Casimir inequalities for a spin-(1, ½, 1, ½) Heisenberg strip with four sites and one heptagon per cell

Each cell n ∈ ℤ has spins aₙ, bₙ, cₙ and dₙ of lengths 1, ½, 1 and ½ (ħ = 1), and

H = Σₙ [aₙ·bₙ + 2 (aₙ·dₙ + dₙ·aₙ₊₁ + bₙ·cₙ + cₙ·cₙ₊₁)].

Bound the ground-state energy per cell, e, in exact rationals by adding angular momenta.

Bounds and percentage ranges are rounded outwards (lower ends down, upper ends up), but a fraction's decimal after ≈ is rounded to the nearest. The gap and percentages come from the printed bounds.

Averaged over n, let x = ⟨aₙ·bₙ⟩, y = ⟨aₙ·dₙ + dₙ·aₙ₊₁⟩/2, z = ⟨bₙ·cₙ⟩ and u = ⟨cₙ·cₙ₊₁⟩, so that e = x + 4y + 2z + 2u. A block here is two groups of spins, with one coupling inside each and one between them. The pairs in a group of total length A add up to [A(A + 1) − Σs(s + 1)]/2, and groups of lengths A ≥ B have a scalar product in [−B(A + 1), AB]. A block's lowest level, averaged over its images under the lattice's symmetries, is a linear inequality on the means, and a linear program combines these.

Single bonds give x ≥ −1, y ≥ −1, z ≥ −1 and u ≥ −2, so e ≥ −1 − 4 − 2 − 4 = −11.

Blocks of three spins:
- b₁·(a₁ + c₁) ≥ −½×(2 + 1), so x + z ≥ −3/2 (the last optimum had −2).
- d₁·(a₁ + a₂) ≥ −½×(2 + 1), so y ≥ −3/4 (was −1).
- c₂·(c₁ + c₃) ≥ −1×(2 + 1), so u ≥ −3/2 (was −2).
Then e = (x + z) + 4y + z + 2u ≥ −3/2 − 3 − 1 − 3 = −17/2 = −8.5. An optimal point is x = −1/2, y = −3/4, z = −1, u = −3/2.

Blocks of four spins:
- c₂·(c₁ + b₂ + c₃) ≥ −1×(5/2 + 1), so z + 2u ≥ −7/2 (was −4).
Then e = (x + z) + 4y + (z + 2u) ≥ −3/2 − 3 − 7/2 = −8. An optimal point is x = −1/2, y = −3/4, z = −1, u = −5/4. Such blocks of five or six gain nothing in x, y, z and u alone.

Bring in the uncoupled p = ⟨aₙ·cₙ⟩, q = ⟨aₙ·bₙ₊₁ + bₙ·aₙ₊₁⟩/2, r = ⟨bₙ·cₙ₊₁ + cₙ·bₙ₊₁⟩/2 and t = ⟨aₙ·aₙ₊₁⟩, which must cancel in the end:
- With a₁ + c₁ of length 0, 1 or 2, 4 b₁·(a₁ + c₁) + a₁·c₁ is at least 0 − 2 = −2, −4 − 1 = −5 or −6 + 1 = −5, so 4x + 4z + p ≥ −5.
- With a₁ + b₁ of length ½ or 3/2, −3 a₂·(a₁ + b₁) + 2 a₁·b₁ is at least −3/2 − 2 = −7/2 or −9/2 + 1 = −7/2, so 2x − 3q − 3t ≥ −7/2.
- With a₁ + a₂ of length 0, 1 or 2, 4 d₁·(a₁ + a₂) + a₁·a₂ is at least 0 − 2 = −2, −4 − 1 = −5 or −6 + 1 = −5, so 8y + t ≥ −5.
- With b₂ + c₂ of length ½ or 3/2, (c₁ + c₃)·(b₂ + c₂) + 2 b₂·c₂ is at least −3/2 − 2 = −7/2 or −9/2 + 1 = −7/2, so z + u + r ≥ −7/4.
- With a₁ + b₂ of length ½ or 3/2, −3 c₁·(a₁ + b₂) + 2 a₁·b₂ is at least −3/2 − 2 = −7/2 or −9/2 + 1 = −7/2, so −3p + 2q − 3r ≥ −7/2.
Then e = (9/40)(4x + 4z + p) + (1/20)(2x − 3q − 3t) + (14/5)y + (3/20)(8y + t) + (7/8)(z + 2u) + (9/40)(z + u + r) + (1/40)u + (3/40)(−3p + 2q − 3r) ≥ −9/8 − 7/40 − 21/10 − 3/4 − 49/16 − 63/160 − 3/80 − 21/80 = −253/32 ≈ −7.9063. An optimal point is x = −29/32, y = −3/4, z = −1/2, u = −3/2, p = 5/8, q = −7/16, r = 1/4, t = 1.

All two-group blocks of up to six among nine consecutive spins (ordered a₁, b₁, c₁, d₁, a₂, …), with 23 unknowns, give e ≥ −7.8039 from 17 inequalities, a separate certificate that is not printed. The uncoupled p, q, r and t were picked with hindsight, by trying subsets of the means in this program's certificate.

From above, take products of blocks in which two groups at full length are coupled to their least total spin. The projection theorem gives the moments, and a bond between blocks has their product. Periods of 1 and 2 cells were searched.
- Single spins, repeated every two cells: point a₁, c₁, a₂, b₂ up and b₁, d₁, c₂, d₂ down. Then x = (−1/2 + 1/2)/2 = 0, y = −1/2, z = −1/2 and u = −1, so e ≤ −5.
- Pairs, repeated every two cells: couple a₂ with d₁ to total spin ½, pointing up, so that ⟨d₁·a₂⟩ = −1, ⟨aᶻ₂⟩ = 2/3 and ⟨dᶻ₁⟩ = −1/6; likewise c₂ with b₂, pointing down; likewise a₃ with d₂, pointing up; point c₁ up and b₁ down. Then x = (−1/3 + 1/9)/2 = −1/9, y = (−2×1 − 2×1/9)/4 = −5/9, z = (−1/2 − 1)/2 = −3/4 and u = −2/3, so e ≤ −31/6 ≈ −5.1667.
- Up to five spins, repeated every two cells: couple b₁ + c₂ (spin 3/2) with c₁ + b₂ (spin 3/2) to a singlet, so that, for example, ⟨b₁·b₂⟩ = −5/12, ⟨c₁·c₂⟩ = −5/3 and ⟨b₁·c₁⟩ = −5/6; couple a₂ + a₃ (spin 2) with d₁ + d₂ (spin 1) to total spin 1, pointing up, so that, for example, ⟨d₁·a₂⟩ = −3/4, ⟨aᶻ₂⟩ = 3/4 and ⟨dᶻ₁⟩ = −1/4. Then x = 0, y = (−3×3/4 − 3/16)/4 = −39/64, z = −5/6 and u = (−5/3 + 0)/2 = −5/6, so e ≤ −277/48 ≈ −5.7708.

Numerically, locally translation-invariant density matrices on 9 spins certify e ≥ −7.453 (2 s for the best cluster tried), and a matrix-product state of bond dimension 32 certifies e ≤ −7.096 (2 s). The gap between the rational bounds −7.8039 (from all two-group blocks) and −277/48 is 2.03, about 29% of |e| ≈ 7.096. By the numerical bounds, the rational lower bound's own error is 17 to 35% of that gap.

The matrix-product state has x = −0.3605, y = −0.7113, z = −0.7303, u = −1.2151, p = 0.2081, q = −0.0882, r = 0.3856 and t = 0.7756 (uncertified). Its excess over −253/32, which includes its own error, is the sum of each inequality's slack times its multiplier:

inequality | slack | multiplier | product
4x + 4z + p ≥ −5 | 0.8449 | 9/40 | 0.1901
2x − 3q − 3t ≥ −7/2 | 0.7168 | 1/20 | 0.0358
y ≥ −3/4 | 0.0387 | 14/5 | 0.1084
8y + t ≥ −5 | 0.0852 | 3/20 | 0.0128
z + 2u ≥ −7/2 | 0.3395 | 7/8 | 0.2971
z + u + r ≥ −7/4 | 0.1902 | 9/40 | 0.0428
u ≥ −3/2 | 0.2849 | 1/40 | 0.0071
−3p + 2q − 3r ≥ −7/2 | 1.5425 | 3/40 | 0.1157

These products, from the rounded means, add up to 0.8098.

With coupling J on the y, z and u bonds, e = x + 2Jy + Jz + Ju. Leaving out the uncoupled pairs, the inequalities above give:

J | optimal x, y, z, u | e ≥
0 to 2 | −1, −3/4, −1/2, −3/2 | −1 − (7/2)J
2 to 4 | −1/2, −3/4, −1, −5/4 | −1/2 − (15/4)J